Anticommuting sets for a multi-spin Ising model in a transverse field on a tree of seven sites

Each site has a spin ½ with Pauli matrices X, Y, Z, and a string is a product of these. Enclose the lowest eigenvalue E₀ of
  (a) H = 2Z₃Z₄Z₆ + 3Z₁Z₂Z₃ + 3Z₄Z₆Z₇ + 2Z₃Z₄Z₅ + 3Z₂Z₃Z₄ + 2Z₄Z₅Z₆ − 3X₁ − 2X₂ − 2X₃ − 2X₄ − 3X₅ − 2X₆ − 5X₇
  (b) H = 3Z₃Z₄Z₆ + 3Z₁Z₂Z₃ + 3Z₄Z₆Z₇ + 2Z₃Z₄Z₅ + Z₂Z₃Z₄ + 3Z₄Z₅Z₆ − 2X₁ − 3X₂ − X₃ − X₄ − 2X₅ − X₆ − X₇

Bounds are rounded outwards (lower ones down, upper ones up). Percentages come from the rounded numbers as printed.

(a) Giving each term its own lowest eigenvalue, E₀ ≥ −34. These terms anticommute:
  Z₃Z₄Z₆ with X₃, X₄, X₆
  Z₁Z₂Z₃ with X₁, X₂, X₃
  Z₄Z₆Z₇ with X₄, X₆, X₇
  Z₃Z₄Z₅ with X₃, X₄, X₅
  Z₂Z₃Z₄ with X₂, X₃, X₄
  Z₄Z₅Z₆ with X₄, X₅, X₆
A sum Σ aP of mutually anticommuting strings squares to Σ a², so it is at least −√(Σ a²). Splitting the terms into such groups,
  −3X₁ + 3Z₁Z₂Z₃ ≥ −√(9 + 9) = −3√2
  −2X₃ + 3Z₂Z₃Z₄ ≥ −√(4 + 9) = −√13
  −2X₄ + 2Z₃Z₄Z₅ ≥ −√(4 + 4) = −2√2
  −3X₅ + 2Z₄Z₅Z₆ ≥ −√(9 + 4) = −√13
  −2X₆ + 2Z₃Z₄Z₆ ≥ −√(4 + 4) = −2√2
  −5X₇ + 3Z₄Z₆Z₇ ≥ −√(25 + 9) = −√34
  −2X₂ ≥ −2
and E₀ ≥ −2 − 7√2 − 2√13 − √34 ≥ −24.9416.

Putting a = ⟨P⟩ gives Σ⟨P⟩² ≤ 1 on any such set. These inequalities can be added with weights, even where the sets overlap. The weighted sets
  6 × {Z₁Z₂Z₃, X₁}
  1 × {Z₁Z₂Z₃, X₂}
  3 × {Z₂Z₃Z₄, X₂}
  1 × {Z₂Z₃Z₄, X₃}
  3 × {Z₂Z₃Z₄, X₄}
  3 × {Z₃Z₄Z₅, X₃}
  1 × {Z₃Z₄Z₅, X₅}
  1 × {Z₃Z₄Z₆, X₄}
  4 × {Z₃Z₄Z₆, X₆}
  5 × {Z₄Z₅Z₆, X₅}
  9 × {Z₄Z₆Z₇, X₇}
add up to 5⟨Z₃Z₄Z₆⟩² + 7⟨Z₁Z₂Z₃⟩² + 9⟨Z₄Z₆Z₇⟩² + 4⟨Z₃Z₄Z₅⟩² + 7⟨Z₂Z₃Z₄⟩² + 5⟨Z₄Z₅Z₆⟩² + 6⟨X₁⟩² + 4⟨X₂⟩² + 4⟨X₃⟩² + 4⟨X₄⟩² + 6⟨X₅⟩² + 4⟨X₆⟩² + 9⟨X₇⟩² ≤ 37. By Cauchy–Schwarz, with each squared coupling divided by its coefficient in that sum,
  ⟨H⟩² ≤ 37·(4/5 + 9/7 + 9/9 + 4/4 + 9/7 + 4/5 + 9/6 + 4/4 + 4/4 + 4/4 + 9/6 + 4/4 + 25/9) = 185888/315,
so E₀ ≥ −24.2924.

For an upper bound, take these blocks side by side (unnormalized, with Z = 1 on ↑):
  3|↑↑↑⟩ + |↑↑↓⟩ + |↑↓↑⟩ + 7|↓↑↑⟩ + |↓↑↓⟩ + |↓↓↑⟩ + |↓↓↓⟩ on sites 1, 2 and 3, with ⟨X₁⟩ = 46/63, ⟨X₂⟩ = ⟨X₃⟩ = 22/63, ⟨Z₃⟩ = 19/21, ⟨Z₂Z₃⟩ = 55/63, ⟨Z₁Z₂Z₃⟩ = −41/63
  |↑↑↑⟩ + |↑↑↓⟩ + 6|↓↑↑⟩ + 4|↓↑↓⟩ + |↓↓↑⟩ + |↓↓↓⟩ on sites 4, 6 and 7, with ⟨X₄⟩ = ⟨X₆⟩ = 5/14, ⟨Z₄⟩ = −13/14, ⟨X₇⟩ = 13/14, ⟨Z₄Z₆⟩ = −6/7, ⟨Z₄Z₆Z₇⟩ = −5/14
  3|↑⟩ + |↓⟩ on site 5, with ⟨X₅⟩ = 3/5, ⟨Z₅⟩ = 4/5
A term's mean is the product of its parts' means in the blocks. This gives ⟨H⟩ = 2·(19/21)·(−6/7) + 3·(−41/63) + 3·(−5/14) + 2·(19/21)·(−13/14)·(4/5) + 3·(55/63)·(−13/14) + 2·(−6/7)·(4/5) − 3·(46/63) − 2·(22/63) − 2·(22/63) − 2·(5/14) − 3·(3/5) − 2·(5/14) − 5·(13/14) ≤ −21.1811.

Hence −24.2924 ≤ E₀ ≤ −21.1811, a gap of 15% of the trial energy's depth below the spectrum's mean (at 0). Numerically (uncertified) E₀ ≈ −22.2474, so the lower bound has 66% of the slack. In the numerical ground state the sets have Σ⟨P⟩² ≈ 0.97, 0.72, 0.87, 0.75, 0.72, 0.59, 0.89, 0.64, 0.82, 0.87, 0.99. Equality in the bound would need, among other things, ⟨Z₃Z₄Z₅⟩ ≈ −0.76, ⟨Z₁Z₂Z₃⟩ ≈ −0.65 and ⟨X₄⟩ ≈ 0.76, where that state has −0.49, −0.50 and 0.56.

(b) Term by term, E₀ ≥ −26. Grouping the terms,
  −3X₂ + 3Z₁Z₂Z₃ ≥ −√(9 + 9) = −3√2
  −X₃ + 2Z₃Z₄Z₅ ≥ −√(1 + 4) = −√5
  −X₄ + Z₂Z₃Z₄ ≥ −√(1 + 1) = −√2
  −2X₅ + 3Z₄Z₅Z₆ ≥ −√(4 + 9) = −√13
  −X₆ + 3Z₃Z₄Z₆ ≥ −√(1 + 9) = −√10
  −X₇ + 3Z₄Z₆Z₇ ≥ −√(1 + 9) = −√10
  −2X₁ ≥ −2
and E₀ ≥ −2 − 4√2 − √5 − 2√10 − √13 ≥ −19.8231.

The weighted sets
  4 × {Z₁Z₂Z₃, X₁}
  3 × {Z₁Z₂Z₃, X₂}
  2 × {Z₂Z₃Z₄, X₂}
  3 × {Z₃Z₄Z₅, X₅}
  3 × {Z₃Z₄Z₆, X₃}
  2 × {Z₃Z₄Z₆, X₆}
  2 × {Z₄Z₅Z₆, X₄}
  3 × {Z₄Z₅Z₆, X₅}
  1 × {Z₄Z₆Z₇, X₄}
  1 × {Z₄Z₆Z₇, X₆}
  3 × {Z₄Z₆Z₇, X₇}
add up to 5⟨Z₃Z₄Z₆⟩² + 7⟨Z₁Z₂Z₃⟩² + 5⟨Z₄Z₆Z₇⟩² + 3⟨Z₃Z₄Z₅⟩² + 2⟨Z₂Z₃Z₄⟩² + 5⟨Z₄Z₅Z₆⟩² + 4⟨X₁⟩² + 5⟨X₂⟩² + 3⟨X₃⟩² + 3⟨X₄⟩² + 6⟨X₅⟩² + 3⟨X₆⟩² + 3⟨X₇⟩² ≤ 27. By Cauchy–Schwarz,
  ⟨H⟩² ≤ 27·(9/5 + 9/7 + 9/5 + 4/3 + 1/2 + 9/5 + 4/4 + 9/5 + 1/3 + 1/3 + 4/6 + 1/3 + 1/3) = 25173/70,
so E₀ ≥ −18.9635.

For an upper bound, take these blocks side by side:
  3|↑↑↑⟩ + 4|↑↓↑⟩ + 7|↓↑↑⟩ + 3|↓↓↑⟩ on sites 1, 2 and 3, with ⟨X₁⟩ = ⟨X₂⟩ = 66/83, ⟨X₃⟩ = 0, ⟨Z₃⟩ = 1, ⟨Z₂Z₃⟩ = 33/83, ⟨Z₁Z₂Z₃⟩ = −47/83
  5|↓↑↑⟩ + |↓↑↓⟩ on sites 4, 6 and 7, with ⟨X₄⟩ = ⟨X₆⟩ = 0, ⟨Z₄⟩ = ⟨Z₄Z₆⟩ = −1, ⟨X₇⟩ = 5/13, ⟨Z₄Z₆Z₇⟩ = −12/13
  5|↑⟩ + |↓⟩ on site 5, with ⟨X₅⟩ = 5/13, ⟨Z₅⟩ = 12/13
This gives ⟨H⟩ = 3·(−1) + 3·(−47/83) + 3·(−12/13) + 2·(−1)·(12/13) + (33/83)·(−1) + 3·(−1)·(12/13) − 2·(66/83) − 3·(66/83) − 2·(5/13) − 5/13 ≤ −17.6107.

Hence −18.9635 ≤ E₀ ≤ −17.6107, a gap of 7.7% of the trial energy's depth below the spectrum's mean (at 0). Numerically E₀ ≈ −17.8543, so the lower bound has 82% of the slack. In the ground state the sets have Σ⟨P⟩² ≈ 0.95, 0.92, 0.82, 0.96, 0.97, 0.95, 0.84, 0.98, 0.87, 0.88, 0.98. Equality in the bound would need, among other things, ⟨X₄⟩ ≈ 0.47, ⟨X₆⟩ ≈ 0.47 and ⟨X₃⟩ ≈ 0.47, where that state has 0.11, 0.16 and 0.20.